Gap of an XYZ ferromagnet at its factorizing field on the cubic lattice with a site on every edge

Spins ½ sit on the cubic lattice with a site on every edge (each corner site has 6 neighbours; each edge site has 2 neighbours). H sums a term h over the bonds: P + Q, where P projects on 2|↑↑⟩ − 3|↓↓⟩ and Q on the singlet. Bound the least nonzero level Δ in the limit of large tori.

All bounds are rounded outwards (lower ones down, upper ones up). The percentage width comes from the printed bounds.

In Pauli matrices, h = 1/2 − (25/52)XX′ − (1/52)YY′ − (5/52)(Z + Z′). The two uniform products of |↑⟩ ± (√6/3)|↓⟩ have zero energy, and overlap by 1/5 per site. This H also governs the second moments of a random circuit of Haar gates on sites of dimension 5.

Upper bounds. Call one ground state's spin 0 and the orthogonal spin 1. Then h gives 01 the energy 25/26 and 11 the energy 1/13, with amplitude −1/26 for 01 ↔ 10 and −√6/13 for 01 ↔ 11. Waves of a few flips become orthogonal to both ground states on large tori. One flip spread evenly over all sites costs 3 × 12/13 = 36/13. The normalized uniform waves of one flip on corner sites, one flip on edge sites and two on bonds have the matrix [[75/13,−√3/13,−6/13], [−√3/13,25/13,−2√3/13], [−6/13,−2√3/13,76/13]], whose lowest level gives Δ ≤ 1.899. The best one-flip Bloch wave found gives Δ ≤ 1.919. Bloch waves of all configurations within 1, 2 moves of one flip (10, 46 per cell, 0.05 s) give 1.899, 1.898, and 99.4% of the best one's weight is on single flips. Allowing up to 4 moves gains nothing in the first 4 digits.

Lower bounds come from H² ≥ γH. In H², products of disjoint bonds are ≥ 0, and adjacent ones obey {h,h′} ≥ −c(h + h′), with c set by the worse parity sector of three spins:
on ↑↑↑, ↓↓↑, ↓↑↓, ↑↓↓: h + h′ = [[16,−12,0,−12], [−12,31,−13,0], [0,−13,26,−13], [−12,0,−13,31]]/26, {h,h′} = [[128,−252,312,−252], [−252,468,−403,313], [312,−403,338,−403], [−252,313,−403,468]]/676, c = 5/26
Also h² = h. So each bond is left with γ = 1 − 6 × 5/26 ≈ −0.15, which proves nothing.

Knabe's argument squares the star of bonds at each site, which counts each adjacent pair once and each h² twice. The star of 6 at corner sites has gap ≥ 0.947 and the star of 2 at edge sites has gap 21/26. Then each bond is left with γ = 0.947 + 21/26 − 1, and Δ ≥ 0.754.
The octagons of bonds have gap ≥ 1.289. Square each instead, with weight 1/4 so that no product is overcounted, correct the count of h², and pay c for the adjacent pairs left over. Then each bond is left with γ = 1 × 1.289 − 4 × 5/26, and Δ ≥ 0.519.

A semidefinite program instead splits H² − γH, sharing out its nearby products and each P and Q among clusters so that every cluster's operator is ≥ 0:
clusters added | shapes so far | unknown weights | Δ ≥ | seconds
three connected sites | 2 | 4 | fails (≈ −0.15) | 0.01
a site with its neighbours and all their mutual bonds | 3 | 7 | 0.755 | 0.09
loops of 8 sites | 4 | 15 | 1.68 | 0.6
all connected sets of 4 | 6 | 27 | 1.68 | 0.6
all connected sets of 5 | 12 | 72 | 1.876 | 1
Without the products of disjoint bonds, the last row would give 0.755.

So 1.876 ≤ Δ ≤ 1.898, a width of 1.2% of the upper bound.